How small can Es⁴⁹⁺ be?

Es⁴⁹⁺ (tin-like einsteinium) has 50 electrons and a fixed nucleus, with H = Σᵢ(−½∇ᵢ² − 99/rᵢ) + W (continuum, nonrelativistic, atomic units), where W sums 1/rᵢⱼ over 1225 pairs. What do bounds on energies prove about ⟨Σrᵢ⟩, ⟨Σrᵢ²⟩ and ⟨Σ1/rᵢ²⟩ in an exact ground state, of energy E?

Bounds are rounded outwards (lower ones down, upper ones up), as are the two percentages that pin ⟨Σ1/rᵢ²⟩. The gap and percentages come from the printed numbers.

The Hartree–Fock determinant [Kr] 4d¹⁰ 4f⁴ ⁵I gives E ≤ −28977. So for an observable A and any number t, a lower bound L on H + tA gives, in the ground state, t⟨A⟩ ≥ L − E ≥ L + 28977. Smearing the 50 electrons to Gaussians of width s lowers their repulsion, and their difference from a screening charge (charges q shaped like exp(−r²/a²)) has a positive Coulomb energy. Dropping that square gives Onsager's inequality W ≥ Σᵢu(rᵢ) − D, with u(r) = maxₛ[Σq erf(r/√(a² + s²))/r − 1/(√(2π)s)] and D = ΣΣqq′/√(π(a² + a′²)). That leaves independent electrons, whose lowest levels we add up. At t = 0, (q, a) = (1.5, 0.014), (5.6, 0.04), (15.4, 0.099), (27.3, 0.25) gives D ≤ 6547.78 (the unrounded sum of self-energies near 64.1, 313, 956, 1189 and cross terms near 224, 261, 185, 911, 681, 1764). At a few radii, with one term for each Gaussian and the smeared electron's self-energy last, adding the terms as rounded:

r | best s | u(r) | screened charge 99 − ru
0.01 | 0.011 | 86 + 149 + 174 + 123 − 36 = 496 | 94.0
0.02 | 0.013 | 65 + 140 + 172 + 123 − 31 = 469 | 89.6
0.05 | 0.022 | 29.8 + 98.4 + 158.4 + 121.1 − 18.1 = 389.6 | 79.5
0.1 | 0.035 | 15.0 + 55.6 + 126.6 + 115.9 − 11.4 = 301.7 | 68.8
0.2 | 0.063 | 7.5 + 28.0 + 75.8 + 99.3 − 6.3 = 204.3 | 58.1
0.5 | 0.17 | 3.00 + 11.20 + 30.79 + 53.54 − 2.35 = 96.18 | 50.9

Lower bounds on the filled levels of −½∇² − 99/r + u are 1s² −4419.70, 2s² −854.69, 2p⁶ −833.87, 3s² −283.51, 3p⁶ −272.99, 3d¹⁰ −252.94, 4s² −127.27, 4p⁶ −122.22, 4d¹⁰ −112.80, 4f⁴ −100.41, so E ≥ −22803.86 − 6547.78 ≥ −29352. That gap, 375 or 1.3% of the upper bound's size, gets divided by t, so t can't be small, while a large t distorts the atom.

The virial theorem puts the kinetic energy at T ≤ 29352. Hardy's inequality gives ⟨Σ1/rᵢ²⟩ ≤ 8T ≤ 234816. Filling oscillator shells, 2 × 1.5 + 6 × 2.5 + 12 × 3.5 + 20 × 4.5 + 10 × 5.5 = 205, gives ⟨Σrᵢ²⟩ ≥ 205²/2T ≥ 0.71. Filling hydrogenic ones gives ⟨Σ1/rᵢ⟩ ≤ 2√((2/2 + 8/8 + 18/18 + 22/32)T) ≤ 658, so ⟨Σrᵢ⟩ ≥ 50²/658 ≥ 3.79. Adding tA to the one-electron potential, and refitting the screening, gives, around the best t:

A | t | L | ⟨A⟩
Σ1/rᵢ² | −0.015 | −30190 | ≤ 80867
Σ1/rᵢ² | −0.03 | −31157 | ≤ 72667
Σ1/rᵢ² | −0.07 | −34804 | ≤ 83243
Σ1/rᵢ² | 0.02 | −28386 | ≥ 29550
Σ1/rᵢ² | 0.05 | −27173 | ≥ 36080
Σ1/rᵢ² | 0.1 | −25571 | ≥ 34060
Σrᵢ | 200 | −27579 | ≥ 6.99
Σrᵢ | 500 | −25148 | ≥ 7.65
Σrᵢ | 1000 | −21585 | ≥ 7.39
Σrᵢ² | 500 | −28272 | ≥ 1.41
Σrᵢ² | 1000 | −27387 | ≥ 1.59
Σrᵢ² | 2000 | −25990 | ≥ 1.49

With the term 1000r², (q, a) = (1.5, 0.014), (5.7, 0.039), (16.4, 0.11), (26.2, 0.19) gives D ≤ 7510.14 and, per electron, the lower bounds 1s² −4388.39, 2s² −821.69, 2p⁶ −801.66, 3s² −236.22, 3p⁶ −227.38, 3d¹⁰ −211.37, 4s² −35.26, 4p⁶ −32.97, 4f¹⁴ −30.54, so H + tA ≥ −19876.44 − 7510.14 ≥ −27387. Hence ⟨Σrᵢ²⟩ ≥ (−27387 + 28977)/1000 ≥ 1.59. Compared with t = 0, this filling has 10 more in 4f, with 10 fewer in 4d.

With the term 500r, (q, a) = (1.6, 0.014), (4.8, 0.038), (14.7, 0.087), (29.1, 0.2) gives D ≤ 7598.05 and, per electron, the lower bounds 1s² −4367.68, 2s² −788.42, 2p⁶ −770.75, 3s² −187.33, 3p⁶ −179.98, 3d¹⁰ −167.10, 4s² 19.59, 4p⁶ 21.78, 4d¹⁰ 24.48, 4f⁴ 24.52, so H + tA ≥ −17549.50 − 7598.05 ≥ −25148. Hence ⟨Σrᵢ⟩ ≥ (−25148 + 28977)/500 ≥ 7.65.

The term −0.03/r² lowers the effective l of s states to √(¼ − 0.06) − ½ = −0.064. Then (q, a) = (1.6, 0.013), (5.5, 0.039), (15.6, 0.097), (27.2, 0.25) gives D ≤ 6673.68 and, per electron, the lower bounds 1s² −5095.98, 2s² −924.86, 2p⁶ −850.98, 3s² −299.72, 3p⁶ −276.56, 3d¹⁰ −253.98, 4s² −132.35, 4p⁶ −123.27, 4d¹⁰ −113.08, 4f⁴ −100.42, so H + tA ≥ −24482.96 − 6673.68 ≥ −31157. Hence ⟨Σ1/rᵢ²⟩ ≤ (−31157 + 28977)/(−0.03) ≤ 72667.

For comparison, per electron in the determinant's (not canonical) orbitals:

subshell | ⟨1/r²⟩ | ⟨r⟩ | ⟨r²⟩
1s | 19418 | 0.0153 | 0.000311
2s | 2216 | 0.0637 | 0.00474
2p | 741 | 0.0536 | 0.00348
3s | 537 | 0.156 | 0.0278
3p | 179 | 0.148 | 0.0252
3d | 105 | 0.128 | 0.0189
4s | 171 | 0.312 | 0.109
4p | 57.0 | 0.309 | 0.108
4d | 32.8 | 0.298 | 0.101
4f | 21.3 | 0.270 | 0.0824
sum over all 50 | 52009 | 9.50 | 2.63

So ⟨Σ1/rᵢ²⟩, of which 1s supplies 75%, is pinned between 69% and 140% of the determinant's value. The bound on ⟨Σrᵢ⟩ reaches 81% (from T alone, 40%), and that on ⟨Σrᵢ²⟩, of which 4d supplies 38%, reaches 60% (from T alone, 27%). Neither gets an upper bound, since for t < 0 the energy is unbounded below.